Choosing N-representability conditions beyond P, Q and G: 8 electrons in 6 orbitals of the cation N=[NH+]O with its N2–O bond stretched to 1.85 Å

The cation H₃N₂O⁺ (SMILES N=[NH+]O, with its heavy atoms numbered from the left), with its N2–O bond stretched from 1.31 to 1.85 Å. Bond lengths in Å: N1–N2 1.19. We keep 8 electrons in 6 localized RHF/6-31G orbitals, and freeze the other 16. Filled in the mean field: 1 = σ(N2–O), 2 = sp(O), 3 = π(N1–N2), 4 = p(O). Empty: 5 = π*(N1–N2), 6 = σ*(N2–O).

H = Σ h_pq E_pq + ½ Σ (pq|rs)(E_pq E_rs − δ_qr E_ps), where E_pq = a_p†a_q + b_p†b_q, and a and b annihilate up and down electrons. Our bounds are for this finite model, defined by these rounded integrals, with h_pq = h_qp, (pq|rs) = (qp|rs) = (rs|pq) and all others zero. Repulsion integrals under 3 were replaced by their mean field. All energies are in millihartree.
h11 = −4054, h22 = −4817, h33 = −3169, h44 = −4334, h55 = −2718, h66 = −4006, h12 = −175, h16 = 375, h26 = 148, h34 = −38, h35 = 426, h45 = −100
(11|11) = 576, (11|22) = 453, (11|33) = 421, (11|44) = 446, (11|55) = 395, (11|66) = 544, (22|22) = 908, (22|33) = 232, (22|44) = 751, (22|55) = 222, (22|66) = 586, (33|33) = 547, (33|44) = 234, (33|55) = 549, (33|66) = 374, (44|44) = 796, (44|55) = 225, (44|66) = 567, (55|55) = 595, (55|66) = 363, (66|66) = 602
(12|12) = 36, (13|13) = 19, (14|14) = 15, (15|15) = 15, (16|16) = 189, (24|24) = 121, (26|26) = 74, (35|35) = 179, (36|36) = 12, (45|45) = 5, (46|46) = 26, (56|56) = 13
(11|12) = 25, (11|16) = 58, (11|26) = −45, (11|34) = 7, (11|35) = −114, (11|45) = 5, (22|16) = −191, (22|26) = 3, (22|35) = −47, (22|45) = 39, (33|12) = 8, (33|16) = 129, (33|26) = −28, (33|35) = −36, (33|45) = −17, (44|12) = 9, (44|16) = −181, (44|26) = −9, (44|35) = −43, (44|45) = 42, (55|12) = 7, (55|16) = 118, (55|26) = −26, (55|34) = −5, (55|35) = 31, (55|45) = −21, (66|12) = 16, (66|16) = −44, (66|26) = −31, (66|34) = 3, (66|35) = −82, (66|45) = 18
(12|16) = −3, (12|26) = −50, (12|35) = −4, (13|14) = 4, (13|15) = −17, (13|24) = 5, (13|36) = 14, (13|56) = −14, (14|15) = −3, (14|24) = 10, (14|46) = −19, (14|56) = −3, (15|24) = −4, (15|36) = −12, (15|56) = 12, (16|26) = −9, (16|34) = 3, (16|35) = −54, (16|45) = −20, (24|25) = 9, (24|46) = −10, (26|35) = 10, (34|35) = −10, (35|45) = −6, (36|56) = −9

How cheaply can we bound the energy E of the lowest singlet to within 0.15? The variational 2-RDM (two-electron reduced density matrix) lower bound, or bootstrap, is a semidefinite program. Its unknowns are the one- and two-body moments (expectation values), and it minimizes ⟨H⟩ under conditions that the true state meets. The moments that it finds, the minimizer, need not be those of any state. They can be taken real, and averaged over spin rotations and the changes of orbitals' signs that leave H unchanged. We start with the sum rules ⟨N⟩ = 8, ⟨E_pq N⟩ = 8⟨E_pq⟩ and ⟨S²⟩ = 0, and with ⟨O†O⟩ ≥ 0 for every O that removes two electrons (the P condition), adds two (Q) or moves one (G). At each step we try further conditions, going on to larger ones, up to a limit, if none gains much. We shortlist them by their results, and from that list keep the cheapest that meets the target, or else the cheapest that gains at least nine tenths as much as the best.

For orbital 1, say, α1 = a1†a1, β1 = b1†b1, α1′ = 1 − α1, n1 = E11, m1 = 2 − n1, S1 is its spin, and z1 and d1 project on zero and double occupation. A configuration lists the number of electrons in each orbital. The upper bound comes from a trial state, here the lowest singlet eigenvector, at −20249.436. Its main configurations, with their weights rounded down, are 222200 89.1%, 220220 4.3%, 022202 4.1%, 121211 0.57%, 112202 0.31%, 122111 0.27%. Numbers are computed in floating point unless they are called proved. Proved bounds are rounded outwards. Unproved energies and gains can be off by 1 in their last digit, as we round them so that they add up. Working uses the printed numbers, an expectation value given without working uses the unrounded moments, and a 0 may be a small number rounded.

Step 1. P, Q and G give −20254.491, which leaves a gap of 5.055. We show a few of the moments, rounded, in units of 10⁻⁴. We mostly pick ones that differ a lot from the trial state's, or that a test below depends on.
moment | meaning | trial state | minimizer
d5 | π*(N1–N2) doubly occupied | 471 | 499
m4 | holes in p(O) | 80 | 296
z1 | σ(N2–O) empty | 434 | 469
m3n5 | holes in π(N1–N2) times electrons in π*(N1–N2) | 1922 | 2075
n5n6 | electrons in π*(N1–N2) times electrons in σ*(N2–O) | 199 | 676
E61 | an electron from σ(N2–O) to σ*(N2–O) | −507 | −527
E31E65 | electrons from σ(N2–O) to π(N1–N2) and from π*(N1–N2) to σ*(N2–O) | 625 | 934
Against the trial state, the minimizer changes the terms of H that move no electrons by +10.59. Among the others, it saves most on moving an electron from σ(N2–O) to σ*(N2–O) (−5.66), then two electrons from σ(N2–O) and π(N1–N2) to π*(N1–N2) and σ*(N2–O) (−3.49), then two electrons from σ(N2–O) and p(O) to π*(N1–N2) and σ*(N2–O) (−2.60).
With K = n5 + n6 electrons excited, ⟨K(K − 1)⟩/⟨K⟩ would be 1 for double excitations alone. It is 1.08 in the trial state and 1.36 in the minimizer, whose excitations come in larger bunches.

To find the numbered tests, we scan thousands of simple inequalities at the minimizer, and pick a few that it breaks, favouring short ones with a large estimated gain.

(1) X = n5 − m3, the electrons in π(N1–N2) and π*(N1–N2) less 2, takes integer values, so X² ≥ X.
⟨X⟩ = ⟨n5 − m3⟩ = 1212 − 1050 = 162
⟨X²⟩ = ⟨m3 + n5 + 2 z3 + 2 d5 − 2 m3n5⟩ = 1050 + 1212 + 2(491) + 2(499) − 2(2075) = 92
⟨½X(X − 1)⟩ = ½(92) − ½(162) = −35, which is impossible. The trial state gives 2.3.

Erdahl's T2 condition is ⟨O†O + OO†⟩ ≥ 0 for any sum O of products of a creator followed by two annihilators. The three-body terms cancel.
(2) This tests the amplitude for moving two electrons from σ(N2–O) and π*(N1–N2) to π(N1–N2) and σ*(N2–O) with the T2 operators u = b1†a1a6, v = b2†a2a6 and w = b3†a1a5, writing (u,v) for ⟨u†v + vu†⟩.
(u,u) = ⟨α1β1′α6 + α1′β1α6′⟩ = ⟨α1′ − α1′β1′ − α1′α6 + β1′α6⟩ = 555 − 469 − 555 + 501 = 32
(v,v) = ⟨α2β2′α6 + α2′β2α6′⟩ = ⟨α2′ − α2′β2′ − α2′α6 + β2′α6⟩ = 39 − 21 − 39 + 35 = 14
(w,w) = ⟨α1β3′α5 + α1′β3α5′⟩ = ⟨α1′ − α1′β3′ − α1′α5 + β3′α5⟩ = 555 − 112 − 118 + 513 = 838
(u,v) = ⟨−a1†b2†b1a2⟩ = −15
(u,w) = ⟨−a6†b3†b1a5⟩ = −231
(v,w) = 0
For O = 5u + 2v + w, (O,O) = 25(32) + 4(14) + 838 + 20(−15) + 10(−231) + 4(0) = −916, which is impossible. The trial state gives 203. Mixing in 916/1119 ≈ 82% of the trial state would repair it, so alone it can close at most that much of the gap.

T1 is like T2, but for products of three annihilators. Braces limit O to some orbitals. Three sets in braces give the orbitals for each of O's three factors. Doublet or quartet limits O to that spin.
A condition's cost is its number of Lagrange multipliers: one for an equation or inequality, and r(r + 1)/2 for each spin block with r rows, which makes 2034 for P, Q and G. Its least eigenvalue is that of its matrix at the current minimizer, in the moments' units, with a row for each distinct product of operators. Its gain is the rise in the bound when we add it and solve again.
To search for good orbitals for a type of condition, we estimate the gains of many choices, solve with up to three of the most promising, and list the best. Other candidates may just take the orbitals of a numbered test. In all we solve with 17 conditions, and list 9.
condition | cost | least eigenvalue | gain
(2) alone | 1 | – | 0.647
(1) alone | 1 | – | 0.303
(1) for every choice of orbitals | 15 | – | 0.303
doublet T2 on {1,6}†{3,5}{3,4,5} | 136 | −87 | 1.907
T1 on {1,3,5,6} | 220 | −67 | 1.580
quartet T2 on {1,3,5,6} | 300 | −78 | 1.935
doublet T1 on {1,3}{3,5,6}{4,5,6} | 325 | −95 | 2.213
T2 on {1,2,3}†{1,2}{5,6} | 378 | −44 | 0.812
T2 on {1,6}†{1,3,5}{3,4,5} | 484 | −87 | 1.958
We keep doublet T1 on {1,3}{3,5,6}{4,5,6}, and the gap falls to 2.842.

Step 2.
moment | meaning | trial state | minimizer
m4 | holes in p(O) | 80 | 222
m1n6 | holes in σ(N2–O) times electrons in σ*(N2–O) | 1909 | 2039
m3n5 | holes in π(N1–N2) times electrons in π*(N1–N2) | 1922 | 1998
S4·S5 | spin correlation of p(O) and π*(N1–N2) | −35 | −95
E61 | an electron from σ(N2–O) to σ*(N2–O) | −507 | −503

(3) X = n6 − m1 − m2, the electrons in σ(N2–O), sp(O) and σ*(N2–O) less 4, takes integer values, so X² ≥ X.
⟨X⟩ = ⟨n6 − m1 − m2⟩ = 1213 − 1073 − 83 = 57
⟨X²⟩ = ⟨m1 + m2 + n6 + 2 z1 + 2 z2 + 2 d6 + 2 m1m2 − 2 m1n6 − 2 m2n6⟩ = 1073 + 83 + 1213 + 2(444) + 2(22) + 2(526) + 2(33) − 2(2039) − 2(157) = 27
⟨½X(X − 1)⟩ = ½(27) − ½(57) = −15, which is impossible. The trial state gives 11.9. So alone it can close at most 15/26.9 ≈ 56% of the gap.

(4) X = α2′ + α5 + β5 − α3′ − β3′ takes integer values, so X(X − 1) ≥ 0.
⟨½X(X − 1)⟩ = ⟨α3′ + β3′ − α2′α3′ − α2′β3′ + α2′α5 + α2′β5 + α3′β3′ − α3′α5 − β3′α5 − α3′β5 − β3′β5 + α5β5⟩ = 513 + 513 − 15 − 14 + 16 + 15 + 461 − 505 − 494 − 494 − 505 + 499 = −10, which is impossible. The trial state gives 2.5.

We can ask that a few orbitals have a positive reduced density matrix, with only the electron numbers and spins that the other orbitals can complete. Its higher moments are new unknowns, shared with any other condition on those orbitals. A density matrix has a row for each allowed state. Higher moments are chosen to make the least eigenvalue as large as possible, even where kept conditions share them.
We solve with 24 conditions, and list 12. From a long list like this one we also drop some at random, but never the best of all.
condition | cost | least eigenvalue | gain
(3) alone | 1 | – | 0.053
(4) for every choice of orbitals | 60 | – | 0.059
doublet T2 on {3,4,5}†{1,6}{1,6} | 78 | −33 | 0.278
density matrix of {1,2,6} | 91 | −1.5 | 0.090
density matrix of {2,3,5} | 91 | −1.1 | 0.122
T1 on {1,2,4,6} | 220 | −24 | 0.193
doublet T1 on {3,5}{1,3,4,5}{1,4,5,6} | 465 | −7.3 | 0.174
T2 on {1,6}†{1,3,5}{3,4,5} | 484 | −31 | 0.397
T1 on {1,3,4,5,6} | 875 | −17 | 0.304
doublet T2 on {3,4,5,6}†{1,6}{1,4,5,6} | 1176 | −44 | 0.539
T1 on {1,4}{1,2,5,6}{2,3,4,5,6} | 1264 | −30 | 0.273
quartet T2 on {1,2,3,5,6}†{1,4,5,6}{3,4,5,6} | 1275 | −29 | 0.835
We keep quartet T2 on {1,2,3,5,6}†{1,4,5,6}{3,4,5,6}, and the gap falls to 2.007.

Step 3.
moment | meaning | trial state | minimizer
m4 | holes in p(O) | 80 | 167
z1 | σ(N2–O) empty | 434 | 442
S1·S6 | spin correlation of σ(N2–O) and σ*(N2–O) | −47 | −70
S4·S5 | spin correlation of p(O) and π*(N1–N2) | −35 | −75
E61 | an electron from σ(N2–O) to σ*(N2–O) | −507 | −519

(5) This tests the amplitude for moving two electrons from σ(N2–O) and π*(N1–N2) to π(N1–N2) and σ*(N2–O) with the T2 operators u = b1†a1a6, v = b2†a2a6, w = b3†a1a5 and x = b6†a1a6.
(u,u) = ⟨α1β1′α6 + α1′β1α6′⟩ = ⟨α1′ − α1′β1′ − α1′α6 + β1′α6⟩ = 40
(v,v) = ⟨α2β2′α6 + α2′β2α6′⟩ = ⟨α2′ − α2′β2′ − α2′α6 + β2′α6⟩ = 19
(w,w) = ⟨α1β3′α5 + α1′β3α5′⟩ = ⟨α1′ − α1′β3′ − α1′α5 + β3′α5⟩ = 922
(x,x) = ⟨α1α6β6′ + α1′α6′β6⟩ = ⟨α6 − α1′α6 + α1′β6 − α6β6⟩ = 30
(u,v) = ⟨−a1†b2†b1a2⟩ = −19
(u,w) = ⟨−a6†b3†b1a5⟩ = −152
(u,x) = ⟨b6†b1α1′ − b6†b1α6⟩ = 9
(v,w) = 0
(v,x) = ⟨−a2†b6†b2a1⟩ = −3
(w,x) = ⟨−a5†b6†b3a6⟩ = 12
For O = 6u + 5v + w − x, (O,O) = 36(40) + 25(19) + 922 + 30 + 60(−19) + 12(−152) − 12(9) + 10(0) − 10(−3) − 2(12) = −199, which is impossible. The trial state gives 47.

We solve with 19 conditions, and list 10.
condition | cost | least eigenvalue | gain
(5) with any coefficients | 10 | −3.5 | 0.055
T1 on {1,3,4,5} | 220 | −2.9 | 0.016
quartet T2 on {1,2,3,6} | 300 | −3.1 | 0.037
T2 on {1,2,6}†{3,5}{1,2,6} | 837 | −13 | 0.111
density matrices of {1,3,5,6} and {1,4,5,6} | 1014 | −1.4 | 1.322
doublet T2 on {1,2,3,6}†{3,5}{1,3,4,5} | 1176 | −11 | 0.196
doublet T1 on {3,5,6}{3,4,5,6}{1,2,4,5,6} | 1275 | −7.5 | 0.152
all of T1 | 2695 | −9.8 | 0.278
quartet T2 on {1,3,4,5,6}†{1,3,4,5,6}{2,3,4,5,6} | 2850 | −11 | 0.522
doublet T2 on {1,2,5,6}†{3,5,6}{1,2,3,5} | 3240 | −15 | 0.181
We keep the density matrices of {1,3,5,6} and {1,4,5,6}, and the gap falls to 0.685.

Step 4.
moment | meaning | trial state | minimizer
m4 | holes in p(O) | 80 | 92
m4n6 | holes in p(O) times electrons in σ*(N2–O) | 69 | 84
S4·S5 | spin correlation of p(O) and π*(N1–N2) | −35 | −40
E61E53 | electrons from σ(N2–O) to σ*(N2–O) and from π(N1–N2) to π*(N1–N2) | 974 | 1077
E61E54 | electrons from σ(N2–O) to σ*(N2–O) and from p(O) to π*(N1–N2) | 991 | 1085
Against the trial state, the minimizer changes the terms of H that move no electrons by +1.21. Among the others, it saves most on moving two electrons from σ(N2–O) and π(N1–N2) to π*(N1–N2) and σ*(N2–O) (−0.87), then two electrons from σ(N2–O) and p(O) to π*(N1–N2) and σ*(N2–O) (−0.37), then two electrons from sp(O) and π(N1–N2) to π*(N1–N2) and σ*(N2–O) (−0.34).

We solve with 12 conditions, and list 8.
condition | cost | least eigenvalue | gain
quartet T2 on {1,2,4,6} | 300 | −0.52 | 0.013
density matrix of {1,2,4,6} | 507 | −0.06 | 0.064
doublet T1 | 2485 | −6.9 | 0.117
all of T1 | 2695 | −6.9 | 0.117
quartet T2 on {1,3,4,5,6}†{1,3,4,5,6}{2,3,4,5,6} | 2850 | −5.9 | 0.132
doublet T2 on {1,2,3,6}†{2,3,6}{1,2,5,6} | 3240 | −1.9 | 0.016
quartet T2 | 4095 | −6.3 | 0.206
T2 on {1,2,3,5,6}†{1,2,6}{1,2,3,5,6} | 6600 | −3.6 | 0.053
We keep quartet T2, and the gap falls to 0.479.

Step 5.
moment | meaning | trial state | minimizer
m4 | holes in p(O) | 80 | 91
m4n6 | holes in p(O) times electrons in σ*(N2–O) | 69 | 83
S4·S5 | spin correlation of p(O) and π*(N1–N2) | −35 | −39
E51E63 | electrons from σ(N2–O) to π*(N1–N2) and from π(N1–N2) to σ*(N2–O) | 512 | 428
E61E54 | electrons from σ(N2–O) to σ*(N2–O) and from p(O) to π*(N1–N2) | 991 | 1074

condition | cost | least eigenvalue | gain
all of T1 | 2695 | −4.1 | 0.051
quartet T2 on {1,3,4,5,6}†{1,3,4,5,6}{2,3,4,5,6} | 2850 | 0 | 0.000
doublet T2 | 23436 | −4.3 | 0.304
The last addition has cut the gain of quartet T2 on {1,3,4,5,6}†{1,3,4,5,6}{2,3,4,5,6} from 0.132 to 0.000. We keep doublet T2, and the gap falls to 0.175.

We stop here, as the conditions have grown too costly.

T2′ extends T2 by letting each of its two squares add its own single annihilators, on any of the same orbitals, to O.
These five additions cost 30145, and fall short of the target. Leaving out each addition in turn would lose 0.002, 0.000, 0.031, 0.001 and 0.304. For comparison, P, Q and G would leave 2.020 with all of T1 at a cost of 2695, or 0.209 with all of T2′ at a cost of 30201.

For the conditions that we kept, the Lagrange multipliers write H as a constant plus terms with nonnegative expectation values (a sum-of-squares certificate, too long to print). Rounding them and the trial state, checking in exact arithmetic and rounding the result outwards proves −20249.611 ≤ E ≤ −20249.436.
Evaluating the certificate in the trial state shows where the remaining gap is, rounded so as to add up: 0.003 in Q, 0.003 in doublet T1 on {1,3}{3,5,6}{4,5,6}, 0.040 in the density matrices of {1,3,5,6} and {1,4,5,6}, 0.003 in quartet T2 and 0.126 in doublet T2. The other conditions have under 0.001 each.